Bounds on the spin states of a linear trimer of e_g ions with seven electrons

The cluster has six orbitals and seven electrons, with model parameters in eV:
- ions A and C: orbitals z² and x²−y² at ε = 0, with x²−y² raised by 0.5; U = 4, J = 0.8
- ion B: orbitals z² and x²−y² at ε = −0.5, with x²−y² raised by 0.5; U = 4, J = 0.8
Each atom has Σ εᵢnᵢ + U Σ nᵢ↑nᵢ↓, plus Kanamori's (U − 5J/2)nᵢnⱼ − 2J Sᵢ·Sⱼ + J(c†ᵢ↑c†ᵢ↓cⱼ↓cⱼ↑ + h.c.) for each pair of its orbitals. The hopping −t Σσ (c†ᵢσ cⱼσ + h.c.) has t = 0.2 for A(z²)–B(z²) and B(z²)–C(z²); t = 0.1 for A(x²−y²)–B(x²−y²) and B(x²−y²)–C(x²−y²).

E(S) is this finite model's lowest energy with total spin S, measured from 11.2 eV, the rounded minimum without hopping. Which spin is lowest, and how much of the Hilbert space does a proof need?

Bounds are rounded outwards (lower ones down, upper ones up, after a tiny safety margin that can shift even round values). Unless stated otherwise, differences and percentages come from the printed numbers, and those marked ≤ are rounded up.

Write n(s) for an atom with n electrons and spin s. The atomic multiplets used below are
- A and C: 1(1/2) at 0 and 0.5; 2(1) at 2.1; 2(0) at 3.557, 3.7 and 5.443; 3(1/2) at 8.5 and 9; 4(0) at 17
- B: 1(1/2) at −0.5 and 0; 2(1) at 1.1; 2(0) at 2.557, 2.7 and 4.443; 3(1/2) at 7 and 7.5; 4(0) at 15

Sort the states of spin S into classes by the multiplet on each atom, merging classes that differ by a symmetry of the bond pattern. If a state's parts have lengths xₖ, then ⟨H⟩ ≥ Σ fₖxₖ² − 2Σ τₖₗxₖxₗ, where fₖ is class k's atomic energy and τₖₗ, for l < k, is the norm of the hopping between two classes. So this comparison matrix's lowest eigenvalue bounds E(S) from below. H also conserves the parity of the electron count in each of {A(z²), B(z²), C(z²)} and {A(x²−y²), B(x²−y²), C(x²−y²)}, so each parity sector can have its own matrix, and E(S) is at least the least of their bounds. Numerically a lowest state lies in (even, odd) for S = 1/2, 3/2 and 5/2. There the matrix has 48 classes for S = 1/2, 21 classes for S = 3/2 and two classes for S = 5/2, of which the table lists the main ones.

class | A B C | f | τ to earlier rows, S = 1/2 | τ to earlier rows, S = 3/2 | τ to earlier rows, S = 5/2 | x² at the bound, S = 5/2 | true weight
1 | 2(1) 3(1/2) 2(1) | 0 | – | – | – | 0.831 | 0.831
2 | 3(1/2) 2(1) 2(1) | 0.5 | 0.245 to 1 | 0.265 to 1 | 0.283 to 1 | 0.169 | 0.169
3 | 2(1) 3(1/2) 2(0) | 1.6 | 0.173 to 2 | 0.173 to 2 | no such state | – | –
4 | 2(1) 3(1/2) 2(0) | 1.957 | 0.107 to 2 | 0.107 to 2 | no such state | – | –
5 | 3(1/2) 2(0) 2(1) | 2.1 | 0.200 to 1, 0.100 to 3, 0.0618 to 4 | 0.224 to 1, 0.100 to 3, 0.0618 to 4 | no such state | – | –
6 | 3(1/2) 2(0) 2(1) | 2.457 | 0.124 to 1, 0.0618 to 3, 0.0470 to 4 | 0.138 to 1, 0.0618 to 3, 0.0470 to 4 | no such state | – | –
7 | 2(1) 3(1/2) 2(0) | 3.843 | 0.0594 to 2, 0.0343 to 5, 0.0848 to 6 | 0.0594 to 2, 0.0343 to 5, 0.0848 to 6 | no such state | – | –
8 | 3(1/2) 2(0) 2(1) | 4.343 | 0.0686 to 1, 0.0343 to 3, 0.0848 to 4, 0.153 to 7 | 0.0766 to 1, 0.0343 to 3, 0.0848 to 4, 0.153 to 7 | no such state | – | –
9 | 3(1/2) 3(1/2) 1(1/2) | 8.5 + 7 + 0.5 − 11.2 = 4.8 | 0.245 to 2, 0.141 to 5 | 0.200 to 2, 0.141 to 5 | no such state | – | –
10 | 3(1/2) 3(1/2) 1(1/2) | 8.5 + 7.5 − 11.2 = 4.8 | 0.122 to 2, 0.0707 to 5 | 0.100 to 2, 0.0707 to 5 | no such state | – | –
11 | 3(1/2) 1(1/2) 3(1/2) | 8.5 + 8.5 − 11.2 = 5.8 | 0.332 to 2, 0.173 to 5 | 0.283 to 2, 0.200 to 5 | no such state | – | –
12 | 3(1/2) 1(1/2) 3(1/2) | 9 − 0.5 + 8.5 − 11.2 = 5.8 | 0.122 to 2, 0.0707 to 5, 0.175 to 6, 0.0970 to 8 | 0.100 to 2, 0.0707 to 5, 0.175 to 6, 0.0970 to 8 | no such state | – | –
13 | 2(1) 4(0) 1(1/2) | 5.9 | 0.141 to 1, 0.0707 to 3, 0.175 to 4, 0.0970 to 7, 0.200 to 10 | 0.158 to 1, 0.0707 to 3, 0.175 to 4, 0.0970 to 7, 0.200 to 10 | no such state | – | –
14 | 4(0) 1(1/2) 2(1) | 7.4 | 0.122 to 2, 0.0707 to 5, 0.175 to 6, 0.0970 to 8 | 0.122 to 2, 0.0707 to 5, 0.175 to 6, 0.0970 to 8 | no such state | – | –

With their entries unrounded, the whole matrices' lowest eigenvalues are at least −0.13737, −0.15579 and −0.12750. Next, keep all states below a cut in f. Alone they give an upper bound. Keeping their coupling to the rest, whose own block is replaced by floors from its comparison matrix, gives a lower bound. For S = 5/2 the cuts keep 4, 6, 6 and 6 of 6 states. The last row is a verified diagonalization, and the others took 1.1 s in all.

method | E(1/2) | E(3/2) | E(5/2)
classes by charge alone | ≥ −0.2896 | ≥ −0.2591 | ≥ −0.1275
classes by multiplet | ≥ −0.1374 | ≥ −0.1558 | ≥ −0.1275
classes by multiplet and parity | ≥ −0.1374 | ≥ −0.1558 | ≥ −0.1275
cut at 1 eV | [−0.1373, −0.0999] | [−0.1473, −0.1140] | [−0.1275, −0.1274]
cut at 3 eV | [−0.1232, −0.1106] | [−0.1260, −0.1192] | [−0.1275, −0.1274]
cut at 6 eV | [−0.1177, −0.1175] | [−0.1233, −0.1232] | [−0.1275, −0.1274]
cut at 10 eV | [−0.1177, −0.1176] | [−0.1233, −0.1232] | [−0.1275, −0.1274]
all states | [−0.11764, −0.11763] | [−0.12326, −0.12325] | [−0.12750, −0.12749]

For S = 5/2 the multiplet bound in the sector shown is tight to 10⁻⁶ eV before rounding. The ground state is a sextet, and the quartet is 4.23 to 4.25 meV higher. Given its upper bound, the rows down to the cut at 3 eV already exclude the other spins shown. Comparing the bounds by multiplet and parity with each other would wrongly favour S = 3/2.

With every hopping scaled, the bound by multiplet and parity and a numerical eigenvector give these brackets.

factor | E(1/2) | E(3/2) | E(5/2) | width/|E(5/2)|
0.25 | [−0.00930, −0.00833] | [−0.0110, −0.0090] | [−0.00981, −0.00980] | ≤0.11%
0.5 | [−0.0365, −0.0323] | [−0.0426, −0.0348] | [−0.03723, −0.03722] | ≤0.03%
1.5 | [−0.289, −0.237] | [−0.318, −0.241] | [−0.24245, −0.24244] | ≤0.01%
2 | [−0.481, −0.380] | [−0.516, −0.378] | [−0.36847, −0.36846] | ≤0.01%